Relaxation rate of a facilitated spin chain

In equilibrium the sites of an infinite chain independently hold 0 or 1, with probabilities 1/5 and 4/5. Site i is redrawn at rate 1 if at least one of the sets {i + 1, i + 3} and {i + 2, i + 3} holds only 1's, and is frozen otherwise. Bound the generator's gap Δ.

All bounds are rounded outwards (lower ones down, upper ones up). The percentage width comes from the printed bounds.

Minus the generator is H = Σhᵢ, where hᵢ = g(1 − average over site i), and the rate g depends on the context, which is written with a dot for that site. A site with 111 on its right is always mobile, so that string can spread to free any site, and only constants are invariant.

On 2 free sites (in parentheses) between fixed ones, the nonzero blocks of H are
(00,01,10,11)011: [[4,−4,0,0], [−1,5,0,−4], [0,0,4,−4], [0,−1,−1,2]]/5, characteristic polynomial x(x − 1)(5x² − 10x + 4), eigenvalues 0, (5 − √5)/5, 1, (5 + √5)/5
(00,01)101 (and 4 more with this spectrum): [[4,−4], [−1,1]]/5, eigenvalues 0, 1
(00,01,10,11)111: [[8,−4,−4,0], [−1,5,0,−4], [−1,0,5,−4], [0,−1,−1,2]]/5, eigenvalues 0, 1 (×2), 2

On 3 free sites, the nonzero blocks of H are
(000,001,010,011)011 (and 3 more with this spectrum): [[4,−4,0,0], [−1,5,0,−4], [0,0,4,−4], [0,−1,−1,2]]/5, characteristic polynomial x(x − 1)(5x² − 10x + 4), eigenvalues 0, (5 − √5)/5, 1, (5 + √5)/5
(000,001,010,011,100,101,110,111)111: [[8,−4,−4,0,0,0,0,0], [−1,9,0,−4,0,−4,0,0], [−1,0,9,−4,0,0,−4,0], [0,−1,−1,6,0,0,0,−4], [0,0,0,0,8,−4,−4,0], [0,−1,0,0,−1,6,0,−4], [0,0,−1,0,−1,0,6,−4], [0,0,0,−1,0,−1,−1,3]]/5, characteristic polynomial x(x − 1)²(x − 2)²(25x³ − 125x² + 190x − 88), eigenvalues 0, 0.901, 1 (×2), 1.51, 2 (×2), …
(001,011)010 (and 4 more with this spectrum): [[4,−4], [−1,1]]/5, eigenvalues 0, 1
(001,011,101,111)110 (and 1 more with this spectrum): [[8,−4,−4,0], [−1,5,0,−4], [−1,0,5,−4], [0,−1,−1,2]]/5, eigenvalues 0, 1 (×2), 2

Upper bounds. A test function Σₓe^(ikx)uₓ gives Δ ≤ f/S, its Dirichlet form over its variance, per site. Below, [w] is 1 where the string w occurs and 0 elsewhere. For u = [0110] at k = 2π/3, f sums probability × rate × |change|² over one direction of each move that contributes: 0(1→0)101 64/3125 × 1/5 × 1; 01(1→0)011 256/15625 × 1/5 × 1; 011(1→0)011 1024/78125 × 1/5 × 1; 011(1→0)101 1024/78125 × 1/5 × 1; 011(1→0)111 4096/78125 × 1/5 × 1. S is the Fourier sum of the covariances at all distances, and both come from unrounded values. The best few distinct bounds from each length of string, with k the best multiple of π/2 or π/3 for each u:
u | mean | covariance at distance 0, 1, … | k | S | f | Δ ≤
[0] | 1/5 | 4/25 | 0 | 4/25 | 384/3125 | 96/125
[10] | 4/25 | 84/625, −16/625 | π | 116/625 | 2368/15625 | 592/725
[11] | 16/25 | 144/625, 64/625 | 0 | 272/625 | 5696/15625 | 356/425
[101] | 16/125 | 0.112, −256/15625, 64/15625 | π | 2384/15625 | 10048/78125 | 628/745
[111] | 64/125 | 0.250, 0.147, 0.0655 | 0 | 2112/3125 | 47616/78125 | 248/275
[0110] | 16/625 | 0.0249, −0.000655, −0.000655, 0.00262 | 2π/3 | 12304/390625 | 9024/390625 | 564/769
[11101] | 256/3125 | 0.0752, −0.00671, −0.00671, −0.00671, … | π | 898304/9765625 | 143616/1953125 | 255/319
[000000] | 1/15625 | 0.0000640, 0.0000128, 2.56×10⁻⁶, 5.08×10⁻⁷, … | 0 | 23424/244140625 | 832/9765625 | 325/366
Optimizing u on 2, 3, 7, 9 sites (2, 4, 64, 256 parameters, 0.5 s) gives Δ ≤ 0.762, 0.707, 0.357, 0.351.

Lower bounds. Let εₘ be the least nonzero level of m consecutive terms with the worst fixed boundary. Terms more than 3 apart commute, so their products are ≥ 0, and ‖h‖ ≤ 1. Squaring the block and adding its translates, as Knabe did, then gives Δ ≥ (mεₘ − 3²)/(m − 3), which no length below makes positive. More flexibly, a semidefinite program makes Σᵢⱼhᵢhⱼ/(m − |i − j|) − γΣhᵢ/m + Y⊗1 − 1⊗Y ≥ 0 on the block, where Y acts on the excited states of m − 1 terms, within each class of strings that they connect. Over all translates Y cancels and only distant products are missing, so H² ≥ γH and Δ ≥ γ.
m | largest matrix | εₘ ≥ | that boundary | unknowns in Y | γ | seconds
4 | 16 | 0.3756 | …011 | 69 | fails (≈ −0.10) | 0.05
5 | 32 | 0.2881 | …011 | 304 | fails (≈ −0.052) | 0.1
6 | 64 | 0.2881 | …011 | 1233 | 0.0340 | 1
7 | 128 | 0.2421 | …011 | 4790 | 0.0913 | 24
8 | 256 | 0.2135 | …011 | – | not run | 0.1
9 | 512 | 0.2135 | …011 | – | not run | 0.4

What mattered at m = 6. Each version of that inequality is limited by a worst block state (uncertified), whose products at distance 0, 1, … add up to about the best γ, in units of its energy. With Y = 0 it has 33, ≈0, 29, 22, ≈0, 16% of its energy on successive terms, whereas Y forces equal shares.
version | % of its energy in the leading contexts | products by distance | γ
Y = 0 | ·011: 55, ·101: 45 | 1.000, 0.012, −0.495, −0.703, ≈0, 0.027 | none
no products beyond distance 3 | ·011: 50, ·101: 50 | 1.000, −0.211, −0.211, −0.679 | none
full | ·011: 50, ·101: 50 | 1.0000, −0.1643, −0.1643, −0.6765, 0.0196, 0.0196 | 0.0340

So 0.0913 ≤ Δ ≤ 0.351, a width of 74% of the upper bound.